Zero-energy scattering off a soft barrier

(a) In three dimensions H = −∇² + V (ħ²/2m = 1), with V = 40 − 40r for r < 1 and V = 0 beyond. The regular zero-energy solution with ℓ = 2 has the radial part r²(1 − a/r⁵) outside. Enclose a.
(b) As in (a), with V = 40 − 40r² in place of 40 − 40r.
(c) As in (a), with V = 40 − 40r³ in place of 40 − 40r.

Bounds are rounded outwards (lower ones down, upper ones up). Gaps and percentages come from the rounded numbers as printed.

(a) Write that part as r²f. Then f + Kf = 1, where K takes each rⁿ in Vf to ((n + 7)/5 − rⁿ⁺²)/((n + 2)(n + 7)). K is positive for the product (f, g) = (1/5)∫Vfg r⁶dr, and a = (1, (1 + K)⁻¹1). The Born terms are mₖ = (1, Kᵏ1).

m₀ = (1, 1) = 8/7 − 1 = 1/7. As K ≥ 0, a ≤ 1/7 < 0.14286.

K1 = 4/3 − 20r²/7 + 5r³/3, so m₁ = (1, K1) = 32/21 − 4/3 − 160/63 + 76/21 − 40/33 = 40/693. Schwinger's a ≥ 2(1, g) − (g, (1 + K)g) with constant g gives a ≥ m₀²/(m₀ + m₁) = (1/7)²/(139/693) = 99/973 > 0.10174.

m₂ = (K1, K1) = 128/63 − 16/9 − 1280/189 + 608/63 + 13120/4851 − 5200/441 + 6200/819 − 100/63 = 5372/189189. The same step on m₀ − a = (1, K(1 + K)⁻¹1) gives a ≤ m₀ − m₁²/(m₁ + m₂) = 1/7 − (40/693)²/(16292/189189) < 0.10417.

So 0.10174 ≤ a ≤ 0.10417, a gap of 2.3% of a itself. Numerically (uncertified) a ≈ 0.103841. On the same scale the lower bound misses it by 2.0%, and the upper bounds 0.14286 and 0.10417 by 38% and 0.32%. The partial sums of the Born series Σ(−1)ᵏmₖ are 0.143, 0.0851 and 0.114.

(b) m₀ = (1, 1) = 8/7 − 8/9 = 16/63. As K ≥ 0, a ≤ 16/63 < 0.2540.

K1 = 2 − 20r²/7 + 10r⁴/9, so m₁ = (1, K1) = 16/7 − 272/63 + 2000/693 − 80/117 = 512/3003. Schwinger's a ≥ 2(1, g) − (g, (1 + K)g) with constant g gives a ≥ m₀²/(m₀ + m₁) = (16/63)²/(3824/9009) = 2288/15057 > 0.1519.

m₂ = (K1, K1) = 32/7 − 96/7 + 84800/4851 − 66880/5733 + 6880/1701 − 800/1377 = 3936256/28945917. The same step on m₀ − a = (1, K(1 + K)⁻¹1) gives a ≤ m₀ − m₁²/(m₁ + m₂) = 16/63 − (512/3003)²/(8871424/28945917) < 0.1592.

So 0.1519 ≤ a ≤ 0.1592, a gap of 4.6% of a itself. Numerically (uncertified) a ≈ 0.15778. On the same scale the lower bound misses it by 3.7%, and the upper bounds 0.2540 and 0.1592 by 61% and 0.90%. The partial sums of the Born series Σ(−1)ᵏmₖ are 0.254, 0.0835 and 0.219.

(c) m₀ = (1, 1) = 8/7 − 4/5 = 12/35. As K ≥ 0, a ≤ 12/35 < 0.3429.

K1 = 12/5 − 20r²/7 + 4r⁵/5, so m₁ = (1, K1) = 96/35 − 160/63 − 48/25 + 256/105 − 32/75 = 464/1575. Schwinger's a ≥ 2(1, g) − (g, (1 + K)g) with constant g gives a ≥ m₀²/(m₀ + m₁) = (12/35)²/(1004/1575) = 324/1757 > 0.1844.

m₂ = (K1, K1) = 1152/175 − 256/21 − 576/125 + 3200/539 + 2048/175 − 2496/343 − 256/125 + 7296/2975 − 32/125 = 7110688/24052875. The same step on m₀ − a = (1, K(1 + K)⁻¹1) gives a ≤ m₀ − m₁²/(m₁ + m₂) = 12/35 − (464/1575)²/(42590224/72158625) < 0.1959.

So 0.1844 ≤ a ≤ 0.1959, a gap of 5.9% of a itself. Numerically (uncertified) a ≈ 0.19337. On the same scale the lower bound misses it by 4.6%, and the upper bounds 0.3429 and 0.1959 by 77% and 1.3%. The partial sums of the Born series Σ(−1)ᵏmₖ are 0.343, 0.0483 and 0.344, and it diverges, since its terms have begun to grow.